The best order of 6 unequal parallel dipoles on a ring

6 classical particles move on a circle of radius 1: 2 of kind A (moment q = 1), 1 of kind B (moment q = 2), 1 of kind C (moment q = 3), 1 of kind D (moment q = 6) and 1 of kind E (moment q = 9). A pair at chord distance r adds qq′/r³. Find the order in the ground state, and enclose its energy E₀.

Bounds, including the cost of other orders, are rounded outwards (lower ones down, upper ones up), and the closest rival's energy down and its slack up. Percentages come from the printed bounds.

Clusters first. Each pair is best off diametrically opposite, which gives AA 1 × 0.125, AB 2 × 0.25, AC 2 × 0.375, AD 2 × 0.75, AE 2 × 1.125, BC 1 × 0.75, BD 1 × 1.5, BE 1 × 2.25, CD 1 × 2.25, CE 1 × 3.375, DE 1 × 6.75. So E₀ ≥ 22. The sum of a triple's three such pair energies has the minimum (certified as below) AAB 0.943 (×1), AAC 1.286 (×1), AAD 2.255 (×1), AAE 3.181 (×1), ABC 2.027 (×2), ABD 3.503 (×2), ABE 4.909 (×2), ACD 4.675 (×2), ACE 6.537 (×2), ADE 11.163 (×2), BCD 6.659 (×1), BCE 9.156 (×1), BDE 14.856 (×1), CDE 18.242 (×1). Each pair lies in 4 triples, and dividing the total by 4 gives E₀ ≥ 30.55. The 15 clusters of 4, divided by 6, give 40.35. The 6 clusters of 5, divided by 4, give 52.24.

In a fixed cyclic order a pair's angle θ stays between 0 and 2π, and with r = 2 sin(θ/2) its energy has a second derivative of at least (3/32)qq′. Under shifts δ with Σqδ = 0, the pairs' Taylor terms ½ × (3/32)qq′(δ − δ′)² add up to (33/32)Σqδ², as Σq = 22. So trial angles with net torques G (per radian) bound their whole order by E ≥ E_trial − Σ (8/33)G²/q. Take ACBDAE at 0, 48.9, 104.8, 171.1, 230.3, 295.9 degrees. For each later particle, a row gives the distance, the pair energy and the torque on that particle, each calculated from the angles.
A₁ | 0.828, 5.28869, 17.448 | 1.585, 0.50268, 0.581 | 1.994, 0.75682, 0.088 | 1.81, 0.16853, −0.119 | 1.061, 7.52845, −18.037
C₂ | 0.937, 7.28407, 20.592 | 1.751, 3.35326, 2.777 | 2, 0.37508, −0.007 | 1.668, 5.82042, −5.779
B₃ | 1.094, 9.17334, 21.068 | 1.778, 0.3558, 0.275 | 1.991, 2.28194, −0.333
D₄ | 0.988, 6.22349, 16.433 | 1.772, 9.69847, 7.605
A₅ | 1.083, 7.07712, 16.472
particle | G | slack
A₁ | 0.039 | 0.00037
C₂ | −0.135 | 0.0015
B₃ | 0.163 | 0.0032
D₄ | −0.105 | 0.00045
A₅ | 0.11 | 0.0029
E₆ | −0.072 | 0.00014
The rows' pair energies sum to 14.24517 + 16.83283 + 11.81108 + 15.92196 + 7.07712. The minimum for ACBDAE is therefore in [65.8795, 65.8882].

trial for ACBDAE | lower | upper | gap/E₀
equal spacing | −41 | 69 | 167%
equilibrium rounded to 5° | 64.0 | 66.0 | 3.0%
equilibrium rounded to 1° | 65.71 | 65.90 | 0.29%
equilibrium rounded to 0.1° | 65.8795 | 65.8882 | 0.013%
Measured from the final upper bound, the cluster bounds leave 67%, 54%, 39% and 21%.

The closest rival, ACBEAD, taken at 0, 48.3, 104.5, 178.1, 243.6, 302.7, has the torques −0.063, 0.11, −0.034, −0.02, −0.068, 0.075, so it can't go below its energy less its slack, 66.088 − 0.004 = 66.084. Certifying all 30 orders (up to rotation and reflection) at their equilibria, in interval arithmetic, took 0.04 s. The table has the lowest 14 and the highest two.
rank | order | spacings, each to the nearest degree | E, at least
1 | ACBDAE | 49, 56, 66, 59, 66, 64 | 65.8880
2 | ACBEAD | 48, 56, 74, 65, 59, 57 | 66.087
3 | ABDCAE | 44, 66, 72, 49, 64, 64 | 66.148
4 | ACADBE | 49, 48, 57, 67, 74, 64 | 66.197
5 | ABCDAE | 44, 56, 72, 59, 65, 63 | 66.273
6 | ABEACD | 44, 73, 64, 49, 72, 57 | 66.345
7 | ABDACE | 44, 66, 57, 49, 80, 64 | 66.490
8 | AADCBE | 38, 57, 72, 56, 74, 63 | 66.562
9 | ABECAD | 44, 73, 80, 49, 57, 57 | 66.701
10 | ABCEAD | 43, 56, 80, 65, 59, 57 | 66.712
11 | AADBCE | 38, 57, 66, 56, 80, 63 | 66.732
12 | ABEADC | 43, 73, 65, 59, 72, 48 | 66.777
13 | ABDAEC | 43, 65, 59, 65, 80, 48 | 66.99
14 | AACDBE | 37, 47, 72, 67, 74, 63 | 67.12
29 | AABEDC | 36, 42, 72, 93, 71, 46 | 69.81
30 | AABDEC | 36, 42, 65, 93, 79, 46 | 70.04
The first equilibrium's energy is at most 65.8881. So 65.8880 ≤ E₀ ≤ 65.8881, and the ground state is ACBDAE. Any inequivalent order costs at least 0.19 more, about 0.29% of E₀.